Heat-bath dynamics of the paths of a 3-state Markov chain

A doubly infinite sequence of the letters a, b, c is a stationary Markov chain, whose transition matrix is [[4,2,0], [2,3,1], [1,1,4]]/6. At rate 1 each site is redrawn given all the others. Bound the generator's gap Δ in equilibrium.

All bounds are rounded outwards (lower ones down, upper ones up). The percentage width comes from the printed bounds, as does the percentage after “at least”, which is rounded down.

Minus the generator is H = Σhᵢ, with projectors hᵢ = 1 − (conditional average over site i). In each context, with a dot for that site, the odds of a:b:c are
4:1:0 in a·a
4:3:0 in a·b
8:6:1 in b·a
4:9:1 in b·b
0:3:4 in b·c
2:1:2 in c·a
2:3:4 in c·b
0:1:16 in c·c
Elsewhere its value is forced.
The moves connect all fillings of 2 or more sites, so only constants are invariant.

Path coupling gives Δ ≥ κ if a one-site difference between two copies always heals faster, by κ, than it spreads. The same update rule extends to forbidden configurations, so the copies may pass through those. The difference heals at rate 1, and spreads at the total variation by which it shifts a neighbour's law. When the site beyond is a, b, c, that is:
difference | left | right | worst total
a/b | 8/35, 26/105, 8/45 | 4/15, 2/7, 4/7 | 86/105
a/c | 4/5, 8/15, 46/85 | 2/5, 4/9, 16/17 | 148/85
b/c | 4/7, 1/2, 76/153 | 1/3, 47/126, 44/119 | 17/18
So κ = 1 − 148/85 = −63/85, which fails.

H² is H plus anticommutators, and only nearby ones can be negative. They obey {hᵢ,hⱼ} ≥ −c(hᵢ + hⱼ), with c the largest canonical correlation below 1 between the two sites, given the rest. The leading cases, one for each nonzero value:
context | joint weights | c²
a··a | [[32,8,0], [8,6,1], [0,0,0]] | 52/525
a··b | [[16,12,0], [4,9,1], [0,0,0]] | 26/245
a··c | [[0,4,0], [0,3,4], [0,0,0]] | 16²/(4·7·7·4) = 16/49
b··a | [[32,8,0], [24,18,3], [4,2,4]] | 7350x² − 1855x + 72 = 0, x = 0.204
b··b | [[16,12,0], [12,27,3], [2,3,4]] | 259308x² − 72079x + 3240 = 0, x = 0.222
b··c | [[0,4,0], [0,9,12], [0,1,16]] | 290/833
c··a | [[16,4,0], [8,6,1], [16,8,16]] | 1275x² − 298x + 8 = 0, x = 0.203
c··b | [[8,6,0], [4,9,1], [8,12,16]] | 112455x² − 28651x + 900 = 0, x = 0.218
c··c | [[0,2,0], [0,3,4], [0,4,64]] | 0.311
So c ≤ 0.591: H² ≥ (1 − 2c)H has coefficient −0.182 and fails.

The transfer matrix on a, b, c is [[4,2,0], [2,3,1], [1,1,4]]/6. From (x − 1)(36x² − 30x + 5) = 0 its top eigenvalue is 1, with left vector (5, 4, 2) and right (1, 1, 1). So P(aa) = 10/33, P(ab) = 5/33, P(ba) = 4/33, P(bb) = 2/11, P(bc) = 2/33, P(ca) = 1/33, P(cb) = 1/33, P(cc) = 4/33.

Upper bounds. A test function Σₓe^(ikx)uₓ gives Δ ≤ f/S, its Dirichlet form over its variance, per site. Below, [w] is 1 where the string w occurs and 0 elsewhere. For u = [c] at k = 0, f sums probability × rate × |change|² over one direction of each move that contributes: b(c→a)a 1/99 × 8/15 × 1; b(c→a)b 1/99 × 2/7 × 1; b(c→b)a 1/99 × 2/5 × 1; b(c→b)b 1/99 × 9/14 × 1; b(c→b)c 4/99 × 3/7 × 1; c(c→a)a 2/99 × 2/5 × 1; c(c→a)b 2/99 × 2/9 × 1; c(c→b)a 2/99 × 1/5 × 1; c(c→b)b 2/99 × 1/3 × 1; c(c→b)c 8/99 × 1/17 × 1. S is the Fourier sum of the covariances at all distances. The best few distinct bounds from each length of string, with k the best multiple of π/2 or π/3 for each u:
u | mean | covariance at distance 0, 1, … | k | S | f | Δ ≤
[a] | 5/11 | 30/121, 35/363, 50/1089 | 0 | 870/1331 | 0.170 | 0.261
[c] | 2/11 | 18/121, 32/363, 115/2178 | 0 | 786/1331 | 0.0642 | 0.109
[a] − [c] | 3/11 | 68/121, 116/363, 205/1089 | 0 | 2852/1331 | 0.276 | 0.129
[b] − [c] | 2/11 | 62/121, 65/363, 85/1089 | 0 | 1622/1331 | 0.344 | 0.283
[aa] | 10/33 | 230/1089, 40/363, 140/3267 | 0 | 0.612 | 0.255 | 0.417
[cc] | 4/33 | 116/1089, 8/121, 128/3267 | 0 | 0.435 | 0.0597 | 0.138
[aaa] | 20/99 | 1580/9801, 920/9801, 160/3267 | 0 | 0.527 | 0.300 | 0.570
[ccc] | 8/99 | 728/9801, 464/9801, 32/1089 | 0 | 0.315 | 0.0551 | 0.175
Optimizing u on 2, 3, 4, 5, 6 sites (5, 13, 34, 89, 233 parameters, 0.4 s) gives Δ ≤ 0.0981, 0.0949, 0.0939, 0.0934, 0.0932 at k = 0.

Lower bounds. Let εₘ be the least nonzero level of m consecutive terms with the worst fixed boundary. Terms more than 1 apart commute, so their products are ≥ 0, and ‖h‖ ≤ 1. Squaring the block and adding its translates, as Knabe did, then gives Δ ≥ (mεₘ − 1)/(m − 1), which no length below makes positive. Gosset and Mozgunov's weights j(m + 1 − j) on the terms give (28/27)(ε₆ − 3/28) at m = 6. A semidefinite program also finds a γ for which H² − γH splits into positive m-term pieces and positive distant products, so Δ ≥ γ.
m | largest matrix | εₘ ≥ | that boundary | Gosset–Mozgunov | unknowns in the program | γ | seconds
2 | 8 | 0.4099 | b…c | none | 16 | 0.0306 | 0.05
3 | 21 | 0.2412 | b…c | none | 155 | 0.0611 | 0.1
4 | 55 | 0.1736 | b…c | none | 1180 | 0.0726 | 1
5 | 144 | 0.1409 | b…c | none | 8394 | 0.0802 | 122
6 | 377 | 0.1215 | c…c | 0.0148 | – | not run | 0.5

So 0.0802 ≤ Δ ≤ 0.0932, a width of 14% of the upper bound. The level ε₆ exceeds Δ by at least 30%.